The magnetization curve of the spin-2 XXZ chain

Each site n ∈ ℤ has a spin Sₙ of length 2 (ħ = 1), and

H = H₀ − h Sᶻ_total, with H₀ = Σₙ [SˣₙSˣₙ₊₁ + SʸₙSʸₙ₊₁ + 2 SᶻₙSᶻₙ₊₁].

Bound M, the ground state's Sᶻ per site, for h ≥ 0.

Bounds on energies, M and h are rounded outwards (lower ones down, upper ones up). Widths come from the printed bounds.

Let e(h) be the ground-state energy per site. At h = 6, the translates of

K = 0.5 (Sˣ₁Sˣ₂ + Sʸ₁Sʸ₂) + 0.5 (Sˣ₂Sˣ₃ + Sʸ₂Sʸ₃) + Sᶻ₁Sᶻ₂ + Sᶻ₂Sᶻ₃ − 1.5 Sᶻ₁ − 3 Sᶻ₂ − 1.5 Sᶻ₃

add up to H. The lowest sectors of K begin at −8.316 for total Sᶻ = −2 (15 states), −8.149 for −1 (18), −8.011 for 0 (19), −7.943 for 1 (18), −8.7143 for 2 (15) and −8.425 for 3 (10). So e(6) ≥ −8.715.

Below, L ≤ e comes in the same way from clusters of up to four spins, with the best added operator that cancels between translates. These are separate certificates, which are not printed, and L(6) = −8.3076 improves on the bound from K. A matrix-product state with ⟨H₀⟩ ≤ ε and magnetization m (both rounded safely) gives e ≤ U = ε − hm, rounded up. Reversing all spins shows that M ≥ 0 for h > 0. A ground state at h is a trial state at h′, so (h′ − h)M ≤ U(h) − L(h′), and the best h′ on each side gives the last column. A cluster certificate proves M = 2 for h > 12.001.

h | ε | m | U | L | proved M
0 | −8.2984 | 0 | −8.2984 | −8.3076 | within ±0.0016
1 | −8.2984 | 0 | −8.2984 | −8.3076 | 0 to 0.0019
2 | −8.2984 | 0 | −8.2984 | −8.3076 | 0 to 0.0023
3 | −8.2984 | 0 | −8.2984 | −8.3076 | 0 to 0.0031
4 | −8.2984 | 0 | −8.2984 | −8.3076 | 0 to 0.0046
5 | −8.2984 | 0 | −8.2984 | −8.3076 | 0 to 0.0092
6 | −8.2984 | 0 | −8.2984 | −8.3076 | 0 to 0.58
7 | −2.0174 | 0.9618 | −8.75 | −8.871 | 0.44 to 1.18
8 | −0.4658 | 1.169 | −9.8178 | −9.927 | 0.94 to 1.37
9 | 1.1427 | 1.3583 | −11.082 | −11.183 | 1.15 to 1.56
10 | 2.8994 | 1.5433 | −12.5336 | −12.638 | 1.35 to 1.72
11 | 4.838 | 1.7279 | −14.1689 | −14.25001 | 1.53 to 1.84
12 | 8.00001 | 2 | −15.99999 | −16.00001 | 1.74 to 2
13 | 8 | 2 | −18 | −18 | 2

The trial energy −8.2984 exceeds L(6) by at most 0.0092, so M ≤ 0.0092/(6 − h) below 6. For 0 < h ≤ 4.5, this keeps M within 0 to 0.0062. The trial state at h = 0 has, averaged over n, ⟨SˣₙSˣₙ₊₁ + SʸₙSʸₙ₊₁⟩ = −0.625 and ⟨SᶻₙSᶻₙ₊₁⟩ = −3.837.

At h = 3, the rows 0 and 6 give (−8.3076 + 8.2984)/3 ≤ M ≤ (−8.2984 + 8.3076)/3. That interval depends on the cluster as follows. The row S₁S₂S₃ beats the −8.715 of K on the same cluster, because K has only simple weights and no other added operator.

cluster | L(0) | L(6) | M(3) | width, as a part of saturation | time
S₁S₂ | −8.834 | −9.00001 | 0 to 0.24 | 12% | 0.1 s
S₁S₂S₃ | −8.3083 | −8.31 | 0 to 0.0039 | 0.20% | 0.4 s
up to 4 spins | −8.3076 | −8.3076 | 0 to 0.0031 | 0.16% | 2 s

The rounded table can't prove an exactly flat plateau, but it limits how wide one can be. A state of magnetization M has ⟨H₀⟩ ≥ L + hM for every row of the first table. To be a ground state it must lie at or below every trial energy, which is possible only between the fields listed here for chosen values of M.

M | ⟨H₀⟩ ≥ | lowest h | highest h
0 | −8.3076 | 0 | (−2.0174 + 8.3076)/0.9618 ≤ 6.55
1 | −1.871 | (−1.871 + 8.2984)/1 ≥ 6.42 | (−0.4658 + 1.871)/(1.169 − 1) ≤ 8.32